14 free fermions in a floor plan of eleven rectangles

· · A B ·
· · C D ·
E F G H I
· J K · ·

The lettered columns are 2, 2, 1, 3 and 3 wide, and the rows, from the top, 1, 1, 1 and 1 high. Spinless fermions fill the lowest 14 levels λₙ of the continuum −∇² in their union, which has hard walls. Bound each level and the total energy. What would spin change?

Bounds are rounded outwards (lower ones down, upper ones up). Gaps and percentages come from the printed bounds.

With area 22, the Li–Yau bound on the sum is 2π×14²/22 ≥ 55.97. Cutting the region into rectangles, and freeing each side that isn't entirely wall, lowers every level. A rectangle's levels are π² times the sum of (half-waves/length)² along x and y:

piece | size | hard on | levels/π²
ACGK | 1×4 | bottom, top | 0 + (1/4)² = 1/16; 0 + (1/2)² = 1/4; 0 + (3/4)² = 9/16; 0 + 1 = 1; too high: 1 + (1/4)² = 17/16
BDH | 3×3 | bottom, top | 0 + (1/3)² = 1/9; (1/3)² + (1/3)² = 2/9; 0 + (2/3)² = 4/9; (1/3)² + (2/3)² = 5/9; (2/3)² + (1/3)² = 5/9; (2/3)² + (2/3)² = 8/9; 0 + 1 = 1; too high: (1/3)² + 1 = 10/9
E | 2×1 | left, bottom, top | too high: (1/4)² + 1 = 17/16
FJ | 2×2 | bottom, top | 0 + (1/2)² = 1/4; (1/2)² + (1/2)² = 1/2; 0 + 1 = 1; too high: (1/2)² + 1 = 5/4
I | 3×1 | right, bottom, top | too high: (1/6)² + 1 = 37/36

Hard partitions raise every level:

piece | size | levels/π²
ABCDGH | 4×3 | (1/4)² + (1/3)² = 25/144; (1/2)² + (1/3)² = 13/36; (1/4)² + (2/3)² = 73/144; (3/4)² + (1/3)² = 97/144; (1/2)² + (2/3)² = 25/36; (3/4)² + (2/3)² = 145/144; (1/4)² + 1 = 17/16; 1 + (1/3)² = 10/9; (1/2)² + 1 = 5/4; too high: 1 + (2/3)² = 13/9
E | 2×1 | (1/2)² + 1 = 5/4; too high: 1 + 1 = 2
FJ | 2×2 | (1/2)² + (1/2)² = 1/2; (1/2)² + 1 = 5/4; 1 + (1/2)² = 5/4; too high: 1 + 1 = 2
I | 3×1 | (1/3)² + 1 = 10/9; too high: (2/3)² + 1 = 13/9
K | 1×1 | too high: 1 + 1 = 2

Crouzeix–Raviart levels μₙ on triangles of diameter at most h give 1/λₙ ≤ 1/μₙ + (0.1893h)² (Liu). This proves λ₁₇ ≥ 13.3, which lets the Lehmann–Goerisch method turn 16 piecewise polynomial Ritz functions into lower bounds. Level by level, there are four lower bounds and two upper ones:

n | ≥ cut | ≥ enclosing 11×4 box | ≥ Liu | ≥ Lehmann | ≤ Ritz | ≤ partitioned
1 | 0.61 | 0.69 | 1.65 | 1.66947 | 1.66949 | 1.72
2 | 1.09 | 0.94 | 3.05 | 3.09442 | 3.09444 | 3.57
3 | 2.19 | 1.35 | 3.64 | 3.67697 | 3.67699 | 4.94
4 | 2.46 | 1.92 | 4.83 | 4.88319 | 4.88321 | 5.01
5 | 2.46 | 2.54 | 5.76 | 5.85888 | 5.85892 | 6.65
6 | 4.38 | 2.65 | 6.36 | 6.47787 | 6.47793 | 6.86
7 | 4.93 | 2.79 | 7.14 | 7.25514 | 7.25518 | 9.94
8 | 5.48 | 3.20 | 9.01 | 9.23167 | 9.23182 | 10.49
9 | 5.48 | 3.55 | 9.70 | 9.93190 | 9.93228 | 10.97
10 | 5.55 | 3.77 | 10.15 | 10.35538 | 10.35551 | 10.97
11 | 8.77 | 4.50 | 10.57 | 10.80848 | 10.80879 | 12.34
12 | 9.86 | 4.61 | 10.60 | 10.85844 | 10.85874 | 12.34
13 | 9.86 | 5.40 | 11.07 | 11.30288 | 11.30392 | 12.34
14 | 9.86 | 5.63 | 11.50 | 11.82048 | 11.82110 | 12.34

Below, bracketing sums the cut and partitioned columns, and the finer Liu row and the last row sum theirs. The other rows are separate runs. Rows with a polynomial degree use Lehmann–Goerisch and Ritz, on meshes that are plain or graded towards the re-entrant corners. Liu's totals are compared with the last upper bound.

method | size | total ≥ | total ≤ | gap/upper | time
bracketing | 5 and 5 pieces | 72 | 121 | 40% | –
Liu, h = 0.75 | 514 edges | 82.03 | – | 23% | 80 ms
Liu, h = 0.19 | 8536 edges | 105.0 | – | 2.1% | 1.8 s
degree 2 | 155 functions | no bound, as Ritz value 16 is 14.09 | 112.3 | – | 10 ms
degree 3 | 367 functions | 103.7 | 107.8 | 3.8% | 40 ms
degree 3, graded | 811 functions | 106.0 | 107.5 | 1.4% | 90 ms
degree 5, graded | 3581 functions | 107.2251 | 107.2284 | 0.0031% | 0.4 s

With spin ½, the 14 particles can share orbitals.

up, down | lower | upper | share of the polarized energy
13, 1 | 97.074 | 97.077 | 91%
12, 2 | 88.865 | 88.868 | 83%
11, 3 | 81.684 | 81.686 | 76%
10, 4 | 75.758 | 75.760 | 71%
9, 5 | 71.262 | 71.264 | 66%
8, 6 | 67.808 | 67.809 | 63%
7, 7 | 65.831 | 65.833 | 61%